Is there a gap in a qutrit chain with the moves 01 ↔ 12, 02 ↔ 20 and 10 ↔ 22?

Each site of an infinite chain has the states |0⟩, |1⟩, |2⟩, and H = Σhᵢ, where hᵢ acts on 2 consecutive sites as P₁ + P₂ + P₃, with orthogonal projectors on
P₁: 3|01⟩ + |12⟩
P₂: |02⟩ − |20⟩
P₃: 2|10⟩ − |22⟩
Bound Δ, the infimum of the positive spectrum over all finite defects and domain walls between zero-energy states.

Lower bounds on the levels εₘ are rounded down.

Up to period 3, the repeating patterns on which no term acts are 0 and 1.

On 3 sites, h₁+h₂ splits the strings on which it acts into connected classes:
001 012 110 122: [[9,3,0,0], [3,10,0,3], [0,0,8,−4], [0,3,−4,3]]/10, characteristic polynomial x(x − 1)(100x² − 200x + 89), eigenvalues 0, (10 − √11)/10, 1, (10 + √11)/10
002 020 200: [[1,−1,0], [−1,2,−1], [0,−1,1]]/2, eigenvalues 0, 1/2, 3/2
the 9 strings connected to 010: eigenvalues 0, 0.0310, 0.339, 0.467, 0.987, …
011 121: [[9,3], [3,1]]/10, eigenvalues 0, 1
021 201 212: [[5,−5,0], [−5,14,3], [0,3,1]]/10, characteristic polynomial x(20x² − 40x + 11), eigenvalues 0, (10 − 3√5)/10, (10 + 3√5)/10
101 112 221: [[17,3,−4], [3,1,0], [−4,0,2]]/10, characteristic polynomial x(25x² − 50x + 7), eigenvalues 0, (5 − 3√2)/5, (5 + 3√2)/5

Lower bounds. Let εₘ be the least nonzero level of m consecutive terms with open ends. Terms more than 1 apart commute, so their products are ≥ 0, and ‖h‖ ≤ 1. Squaring the block and adding its translates, as Knabe did, then gives Δ ≥ (mεₘ − 1)/(m − 1), which no length below makes positive. A semidefinite program also looks for a γ for which H² − γH splits into positive m-term pieces and positive distant products, so Δ ≥ γ.
m | largest matrix | εₘ ≥ | in the class of | unknowns in the program | γ | seconds
2 | 9 | 0.0310 | 010 | 3 | fails (≈ −0.84) | 0.02
3 | 38 | 0.00322 | 0101 | 52 | fails (≈ −0.15) | 0.06
4 | 197 | 0.000542 | 00001 | – | not run | 0.03

Upper bounds. H maps a finite defect in such patterns only to other shapes and positions of it, and any positive level among these is at least Δ (z is the Bloch phase per step, tried at ±1). A search of hundreds of defects for low levels gave this example:
- …000 2 000… only hops, in steps of 1. On it 2H = 2 − z − z⁻¹. Its rank is 0 at z = 1 but 1 at z = −1. So a band rises continuously from zero, as about 0.50 times the squared change in wave number.

Hence Δ = 0, and no block of any length could give a positive bound.